How low can the lattice energy of rigid-ion BaBeO₂ be, over all crystal structures?

Ions are modelled as classical hard spheres with central point charges: Ba²⁺ of radius 1.4 Å, Be²⁺ of radius 0.35 Å and O²⁻ of radius 1.4 Å. Two ions that don't overlap have the energy Z_i Z_j/r, with r in Å, so the unit is e²/(4πε₀ Å), about 14.4 eV. The radii only define a model, which needn't reproduce a real compound. Bound E₀, the infimum of the Ewald energy per formula unit over all periodic arrangements with the composition BaBeO₂, at any density and with any cell.

Bounds are rounded outwards (lower ones down, upper ones up), and the separate crystals' energies up. Gaps come from the printed bounds, as does the final percentage saved, which is rounded up.

Onsager spreads each charge over its ion's surface. By Newton's theorem no pair energy changes, and the total with the self-energies Z²/(2R) is a nonnegative field energy. So E₀ ≥ −(4/1.4 + 4/0.35 + 8/1.4)/2 ≈ −(2.8571 + 11.4286 + 5.7143)/2 ≥ −10.00. Shells of like sign may overlap, since that only lowers their repulsion. So the cations' shells can grow by δ if the anions' shrink by δ. The best δ solves 4/(1.4 + δ)² + 4/(0.35 + δ)² = 8/(1.4 − δ)², and δ = 0.41 gives E₀ ≥ −(4/1.81 + 4/0.76 + 8/0.99)/2 ≈ −(2.2099 + 5.2632 + 8.0808)/2 ≥ −7.78.

The contact distances are Ba–Ba 2.8, Ba–Be 1.75, Ba–O 2.8, Be–Be 0.7, Be–O 1.75, O–O 2.8, and the radius ratios are 1.00 and 0.25. Each structure type (or its antitype) below has its free parameters tuned within a range and is shrunk until ions touch. Only the nearest shells are listed.
type | O around Ba | O around Be | touching, to 0.5% | volume (Å³) | E, at most
α-NaFeO₂ (c/a = 5.86) | 6 at 2.80, 2 at 4.22 | 6 at 2.15, 6 at 3.88 | Ba–O | 57.0 | −5.440
γ-LiFeO₂ (c/a = 1.8) | 4 at 2.80, 2 at 2.98 | 2 at 1.98, 4 at 2.80 | Ba–O | 75.3 | −5.403
chalcopyrite (c/a = 1.5) | 4 at 2.80, 4 at 3.93 | 4 at 2.19, 4 at 4.30 | Ba–O | 87.7 | −5.338
The first is R-3m (hexagonal axes) with a = 3.231 and c/a = 5.859, Ba at (0, 0, 0), Be at (0, 0, 1/2), O at (0, 0, 0.223). Separate crystals, BaO (CsCl type, −2.5181) + BeO (wurtzite type, −3.7539), give −6.272, which is lower.
The α-NaFeO₂ type lies 2.34 above the better smearing bound. Overlapping shells account (from unrounded values) for 1.8% (Ba–Ba), and field energy for the rest.

More generally, replace each pair energy by a smooth h_ij(r) that is no larger beyond contact. If the matrix of Fourier transforms ĥ_ij(k) is positive semidefinite, the sum of h over all pairs and self-pairs is a sum of squares over k, so E₀ ≥ −[h_BaBa(0) + h_BeBe(0) + 2h_OO(0)]/2. A semidefinite program takes h_ij as a Gaussian-smoothed pair energy plus a polynomial in r² times a Gaussian, and interval arithmetic verifies it. Its dual is the relaxed optimum, a set of neighbour shells (uncertified, and counted only above 0.02 neighbours) that no crystal need have. Gaps are relative to the best lattice energy found.
method | O touching Ba | O touching Be | h_BaBa(0), h_BeBe(0), h_OO(0) | lower bound | gap | seconds (per Gaussian width)
ionic radii | – | – | 2.857, 11.429, 2.857 | −10.00 | 59% | –
shifted radii | – | – | 2.210, 5.263, 4.040 | −7.78 | 24% | –
degree 3 | 6.07 | 7.66 | 1.9861, 4.1279, 3.9472 | −7.005 | 12% | 1.1
degree 7 | 4.66 | 7.22 | 1.9165, 3.9222, 3.8889 | −6.809 | 8.6% | 2.4
degree 15 | 4.82 | 7.13 | 1.8946, 3.8654, 3.9144 | −6.795 | 8.3% | 5.9
degree 23 | 4.83 | 7.12 | 1.894, 3.864, 3.915 | −6.794 | 8.3% | 10
So −6.794 ≤ E₀ ≤ −6.272.

nearest shells | relaxed optimum | α-NaFeO₂ type
Ba around Ba | 0.047 at 4.47, 3.92 at 5.52 | 6 at 3.23, 6 at 5.60
Be around Ba | 5.85 at 3.36, 1.71 at 4.38 | 6 at 3.66, 6 at 4.89
O around Ba | 4.83 at 2.80, 6.11 at 4.37 | 6 at 2.80, 2 at 4.22
Be around Be | 8.38 at 2.28, 5.93 at 3.12 | 6 at 3.23, 6 at 5.60
O around Be | 7.12 at 1.75, 13.4 at 3.16 | 6 at 2.15, 6 at 3.88
O around O | 12.5 at 2.80, 17.5 at 4.54 | 3 at 2.83, 6 at 3.23
Without the hard cores between like charges, the bound falls to −6.976, and the optimum has O–O pairs at 2.54.

So forming BaBeO₂ from the separate crystals above can save at most 8.4% of their lattice energy.